The muonic molecule ddμ with rounded masses: bounding the mean square distance between particles 1 and 2 from both sides by a moment bootstrap

Particles 1, 2 and 3 move with masses 18, 18 and 1 and charges 1, 1 and −1, and their centre of mass is at rest. The distances of 1 and 2 from 3 are a and b, and from each other u. Throughout, ∇² stands for Σ∇ᵢ²/mᵢ and ∇f·∇g for Σ∇ᵢf·∇ᵢg/mᵢ, summed over the moving particles. E is the ground-state energy. In units with ħ = 1, in which the Coulomb energy of unit charges at unit distance is 1,
  H = −∇²/2 + V, with V = −1/a − 1/b + 1/u.
Take it as known from a trial state that E ≤ −0.5317. The trial state's other means are not bounds, however. The task is to bound the mean square distance between particles 1 and 2 in the exact state, without a basis set.

Use Hylleraas's coordinates s = a + b, t = a − b and u. Let p = ab, and let c = (a² + b² − u²)/(2ab) be the cosine of the angle at 3. So V = 1/u − s/p, and the configurations are |t| ≤ u ≤ s. The lowest state is unique and has no nodes, so it is a function of s, t and u that is even in t. With Δ = ∇²,
  |∇s|² = 19/9 + 2c, |∇t|² = 19/9 − 2c, |∇u|² = 1/9, ∇s·∇t = 0, ∇s·∇u = s(1 − c)/(18u), ∇t·∇u = t(1 + c)/(18u), Δs = 19s/(9p), Δt = −19t/(9p), Δu = 2/(9u).
The quantity to bound is the mean of O = u². In the trial state, which comes from a large variational calculation, this mean is about 8.8 (computed).

Let ψ be the lowest state, ⟨X⟩ the mean of X with weight |ψ|², and g = ∇ ln ψ. For any function f, ⟨f(H − E)⟩ = 0, which after integrating by parts reads
  ⟨f|g|²/2 + f(V − E) − Δf/4⟩ = 0.
For any vector field Y, integrating by parts gives
  ⟨Y·g + div Y/2⟩ = 0,
where div(h∇v) = ∇h·∇v + hΔv. Here Y and ∇f must stay bounded near the charges, have no jumps, and grow at most like a power, so that no boundary term is left. The bootstrap keeps a few of these identities, forgets that they come from a wave function, and allows any probability distribution of the configuration and of g that satisfies them. The bound is the most extreme mean of any allowed distribution. An identity that this distribution already satisfies can't improve it alone. One that it violates may not either, if other distributions tie with it. To prove a bound, add the identities with multipliers, so that f and Y become sums, and κ multiplies the virial theorem, ⟨|g|²/2 − V′/2⟩ = 0, where V′ is the derivative of V with respect to a dilation, which multiplies each term by its degree in length. Completing the square in g gives
  ⟨f(V − E) − κV′/2 − Δf/4 + div Y/2 − |Y|²/(2(f + κ))⟩ ≤ 0, provided that f ≥ 0 and f + κ ≥ 0.
As f ≥ 0, this stays true with E raised to −0.5317. Call the function in these brackets U. Then if O + U ≥ C everywhere, ⟨O⟩ ≥ C, and if O − U ≤ C everywhere, ⟨O⟩ ≤ C. “Proved” means that this was verified rigorously for all configurations by Bernstein subdivision. Proved bounds are rounded outwards. Limits are for ε → 0⁺, and a vanishing probability can still add to a mean that is large there. The distributions are rounded, so they meet even the kept identities only to within about 3% of their terms.

Each round scans a list of 25 simple identities for single additions, taking each f with its matching Y. It also looks for groups, by adding all the identities up to some degree and, if they gain, dropping the least useful in turn. It sets aside additions that gain too little, are numerically doubtful, or would bring more than 8 new identities or 18 in all. Of the rest it keeps the one with the largest estimate of ln(old gap/new gap)/(n + 1), even if another has a better bound. Here n is the number of identities added, and the gap is to the trial state's mean of O. Any other additions shown are picked afterwards, and only if their bounds are worse and don't nearly tie. The tests on the distributions also come afterwards, and play no part in the choice.

First the lower bound. Start with (1) and (2):
  (1) f = 1: ⟨|g|²⟩/2 + ⟨1/u⟩ − ⟨s/p⟩ − E = 0.
  (2) Y = ∇s: ⟨∇s·g⟩ + 19⟨s/p⟩/18 = 0.
With f = 0.8 and Y = 0.8∇s, ⟨O⟩ ≥ 0.4 is proved.

Round 1. Some of the candidate identities:
  (3) f = t²: ⟨t²|g|²⟩/2 − 19/18 + ⟨t²/u⟩ + 19⟨t²/p⟩/18 + ⟨c⟩ − ⟨st²/p⟩ − E⟨t²⟩ = 0.
  (4) Y = t²∇s: ⟨t²∇s·g⟩ + 19⟨st²/p⟩/18 = 0.
  (5) Y = ∇u: ⟨∇u·g⟩ + ⟨1/u⟩/9 = 0.
  (6) f = u: ⟨u|g|²⟩/2 − ⟨1/u⟩/18 + 1 − ⟨su/p⟩ − E⟨u⟩ = 0.
  (7) Y = u∇s: ⟨u∇s·g⟩ + ⟨s(1 − c)/u⟩/36 + 19⟨su/p⟩/18 = 0.
  (8) Y = u∇u: ⟨u∇u·g⟩ + 1/6 = 0.
  (9) Y = t∇t: ⟨t∇t·g⟩ + 19/18 − 19⟨t²/p⟩/18 − ⟨c⟩ = 0.
  (10) The virial theorem, from ⟨[H, G]⟩ = 0 for the generator G of dilations: ⟨|g|²⟩/2 + ⟨1/u⟩/2 − ⟨s/p⟩/2 = 0.
Adding identities to those kept so far would give (computed):
  (3) and (4): no gain (meaning under about 1% of what is left to gain)
  (5), (6), (7), (8), (9) and (10): ⟨O⟩ ≥ 4.3
  (6) and (7): no gain
  (10): ⟨O⟩ ≥ 1.2
  (5): no gain
Keep (5), (6), (7), (8), (9) and (10). Leaving one of them out would give, for example (computed):
  (5), (6), (7), (8) and (9) alone: ⟨O⟩ ≥ 3.4
  (5), (6), (7), (8) and (10) alone: ⟨O⟩ ≥ 2.1
With f = 5 + 10.5u, Y = (15 + 5u)∇s − 5t∇t + (48u − 74)∇u and κ = 20, ⟨O⟩ ≥ 4 is proved.

Round 2. Some of the candidate identities:
  (11) f = s: ⟨s|g|²⟩/2 + ⟨s/u⟩ − 19⟨s/p⟩/36 − ⟨s²/p⟩ − E⟨s⟩ = 0.
  (12) Y = s∇s: ⟨s∇s·g⟩ + 19/18 + 19⟨s²/p⟩/18 + ⟨c⟩ = 0.
  (13) f = u²: ⟨u²|g|²⟩/2 − 1/6 + ⟨u⟩ − ⟨su²/p⟩ − E⟨u²⟩ = 0.
  (14) f = su: ⟨su|g|²⟩/2 + ⟨s(c − 3)/u⟩/36 + ⟨s⟩ − 19⟨su/p⟩/36 − ⟨s²u/p⟩ − E⟨su⟩ = 0.
  (15) Y = su∇s: ⟨su∇s·g⟩ + ⟨s²(1 − c)/u⟩/36 + 19⟨u⟩/18 + 19⟨s²u/p⟩/18 + ⟨uc⟩ = 0.
  (16) Y = st∇t: ⟨st∇t·g⟩ + 19⟨s⟩/18 − 19⟨st²/p⟩/18 − ⟨sc⟩ = 0.
  (17) Y = u²∇s: ⟨u²∇s·g⟩ + ⟨s(1 − c)⟩/18 + 19⟨su²/p⟩/18 = 0.
Adding identities to those kept so far would give (computed):
  (3), (11), (12), (13), (14), (15) and (16): ⟨O⟩ ≥ 5.9
  (13) and (17): no gain
  (11) and (12): no gain
Keep (3), (11), (12), (13), (14), (15) and (16). Leaving one of them out would give, for example (computed):
  (3), (11), (12), (13), (14) and (15) alone: ⟨O⟩ ≥ 5.6
  (3), (11), (12), (13), (14) and (16) alone: ⟨O⟩ ≥ 5.3
With f = 0.9 + 4.8s + 1.7u + 4su + 0.8t² − 2.8u², Y = (23.2 + 6s − 4u + 1.4su)∇s + (−3t − st)∇t + (60u − 111)∇u and κ = 35, ⟨O⟩ ≥ 5.7 is proved.
One more round was tried, but did not end in a better proved bound.

Now the upper bound. Start with (1) and (2).
No bound is found with these alone, so the search first adds (3), (4), (13), (17) and (18):
  (18) Y = tu∇t: ⟨tu∇t·g⟩ + ⟨t²(1 + c)/u⟩/36 + 19⟨u⟩/18 − 19⟨t²u/p⟩/18 − ⟨uc⟩ = 0.
With f = 88.6 + 8.3t² + 17.56u² and Y = (84 + 5t² + 7.5u²)∇s − 12tu∇t, ⟨O⟩ ≤ 27.7 is proved.
The allowed distribution with the largest ⟨O⟩ is about this one (computed), which no wave function has:
  probability 0.788 at s = 6.38, t = 3.97, u = 5.37 (93° apart as seen from 3), with g = −0.522∇s + 0.352∇t
  probability 0.13 at s = 4.9, t = 1.6, u = 2.6 (53° apart as seen from 3), with g = −0.645∇s + 0.218∇t
  probability 0.082 at s = 4.9, t = 2.3, u = 2.3 (in line on the same side of 3), with g = −0.666∇s + 0.282∇t
  probability 3.2ε³ at s = 1/ε + ε, t = 1/ε, u = 1/ε (particle 2 at 3, particle 1 far away, in line on the same side of 3), with g = −0.483∇s + 0.464∇t
  probability 3ε² at s = 2/ε, t = 1/ε, u = 1/ε (both far away, in line on the same side of 3), with g = −0.483∇s + 0.464∇t
  probability 0.12ε² at s = ε + ε², t = ε, u = ε (both at 3, in line on the same side of 3), with g = −0.948∇s

Round 1. Some of the candidate identities, tested on this distribution with E = −0.5317:
  (7) as above.
    Here the left side is −5.69 + 0.03 + 5.10 ≈ −0.56.
  (10) as above.
    Here the left side is 0.492 + 0.116 − 0.625 ≈ −0.017.
  (5) as above.
    Here the left side is −0.0169 + 0.0258 ≈ 0.0089.
  (9) as above.
    Here the left side is 2.48 + 1.06 − 2.27 − 0.12 ≈ 1.15.
Adding identities to those kept so far would give (computed):
  (7): ⟨O⟩ ≤ 26.4
  (10): no gain
  (5): no gain
  (9): ⟨O⟩ ≤ 19.8
Keep (9). With f = 47 + 8.6t² + 12.7u² and Y = (46 + 4.5t² + 5.7u²)∇s + (8t − 10tu)∇t, ⟨O⟩ ≤ 20.2 is proved.
The allowed distribution with the largest ⟨O⟩ is about this one (computed), which no wave function has:
  probability 0.449999 at s = 6.3, t = 3.92, u = 5.33 (94° apart as seen from 3), with g = −0.513∇s + 0.329∇t
  probability 0.41 at s = 4.34, t = 0.12, u = 3.18 (94° apart as seen from 3), with g = −0.591∇s + 0.016∇t
  probability 0.14 at s = 4.81, t = 3.86, u = 3.86 (in line on the same side of 3), with g = −0.543∇s + 0.324∇t
  probability 0.000001 at s = 975, t = 960, u = 960 (in line on the same side of 3), with g = −0.479∇s + 0.469∇t
  probability 0.27ε³ at s = 1/ε + ε, t = 1/ε, u = 1/ε (particle 2 at 3, particle 1 far away, in line on the same side of 3), with g = −0.479∇s + 0.469∇t
  probability 0.00067ε² at s = ε + ε², t = ε, u = ε (both at 3, in line on the same side of 3), with g = −0.979∇s

Round 2. Some of the candidate identities, tested on this distribution with E = −0.5317:
  (5) as above.
    Here the left side is −0.0253 + 0.0277 ≈ 0.0024.
  (6) as above.
    Here the left side is 1.69 − 0.01 + 1.00 − 4.95 + 2.26 ≈ −0.01.
  (7) as above.
    Here the left side is −5.14 + 0.03 + 5.22 ≈ 0.11.
  (10) as above.
    Here the left side is 0.398 + 0.125 − 0.586 ≈ −0.063.
  (8) as above.
    Here the left side is −0.100 + 0.167 ≈ 0.067.
Adding identities to those kept so far would give (computed):
  (5): no gain
  (7): no gain
  (5), (6), (7), (8) and (10): ⟨O⟩ ≤ 15.5
  (10): ⟨O⟩ ≤ 18.4
Keep (5), (6), (7), (8) and (10). Leaving one of them out would give, for example (computed):
  (5), (6), (7) and (10) alone: ⟨O⟩ ≤ 17.3
  (5), (6), (7) and (8) alone: ⟨O⟩ ≤ 16.1
With f = 55 + 37u + 9.5t² + 8.697u², Y = (40 + 20u + 5t² + 3.64u²)∇s + (−6t − 8.6tu)∇t + (60u − 150)∇u and κ = −30, ⟨O⟩ ≤ 15.8 is proved.
The allowed distribution with the largest ⟨O⟩ is about this one (computed), which no wave function has:
  probability 0.826 at s = 4.74, t = 2.21, u = 3.76 (93° apart as seen from 3), with g = −0.573∇s + 0.254∇t − 0.227∇u
  probability 0.097 at s = 1.81, t = 1.08, u = 1.08 (in line on the same side of 3), with g = −0.832∇s + 0.19∇t + 0.989∇u
  probability 0.077 at s = 6.2, t = 5.2, u = 5.2 (in line on the same side of 3), with g = −0.532∇s + 0.372∇t − 0.228∇u
  probability 0.76ε² at s = 1.1/ε, t = 1/ε, u = 1.1/ε (both far away, in line on opposite sides of 3), with g = −0.47∇s + 0.472∇t
  probability 0.64ε² at s = 2/ε, t = 1/ε, u = 1/ε (both far away, in line on the same side of 3), with g = −0.475∇s + 0.473∇t
  probability 0.55ε³ at s = 1/ε + ε, t = 1/ε, u = 1/ε (particle 2 at 3, particle 1 far away, in line on the same side of 3), with g = −0.475∇s + 0.473∇t

Round 3. Some of the candidate identities, tested on this distribution with E = −0.5317:
  (19) Y = u²∇u: ⟨u²∇u·g⟩ + 2⟨u⟩/9 = 0.
    Here the left side is −0.662 + 0.802 ≈ 0.140.
  (12) as above.
    Here the left side is −6.21 + 1.06 + 6.19 + 0.13 ≈ 1.17.
  (20) f = s²: ⟨s²|g|²⟩/2 − 19/18 + ⟨s²/u⟩ − 19⟨s²/p⟩/18 − ⟨c⟩ − ⟨s³/p⟩ − E⟨s²⟩ = 0.
    Here the left side is 11.5 − 1.1 + 5.8 − 6.2 − 0.1 − 28.6 + 13.5 ≈ −5.2.
  (21) Y = t²∇u: ⟨t²∇u·g⟩ + ⟨t²(3 + c)/u⟩/18 = 0.
    Here the left side is −0.198 + 0.288 ≈ 0.090.
  (22) Y = s²∇s: ⟨s²∇s·g⟩ + 19⟨s⟩/9 + 19⟨s³/p⟩/18 + 2⟨sc⟩ = 0.
    Here the left side is −34.3 + 9.6 + 30.2 + 0.9 ≈ 6.4.
  (14) as above.
    Here the left side is 8.8 − 0.1 + 4.6 − 2.4 − 23.0 + 10.4 ≈ −1.7.
  (11) as above.
    Here the left side is 2.15 + 1.30 − 0.73 − 5.86 + 2.43 ≈ −0.71.
Adding identities to those kept so far would give (computed):
  (19): ⟨O⟩ ≤ 15.1
  (21): ⟨O⟩ ≤ 15.4
  (20) and (22): no gain
  (11) and (12): no gain
  (12), (14) and (20): ⟨O⟩ ≤ 12.4
Keep (12), (14) and (20). Leaving one of them out would give, for example (computed):
  (12) and (20) alone: ⟨O⟩ ≤ 13.9
  (14) and (20) alone: ⟨O⟩ ≤ 15.2
With f = 71.3 + 60u + 0.9s² − 2.4su + 11.6t² + 10.685u², Y = (59.8 + 4.4s + 27u + 6.6t² + 3.3u²)∇s + (−13.3t − 9.8tu)∇t + (120u − 280)∇u and κ = −20, ⟨O⟩ ≤ 12.5 is proved.
One more round was tried, but did not end in a better proved bound.

Together, 5.7 ≤ ⟨O⟩ ≤ 12.5.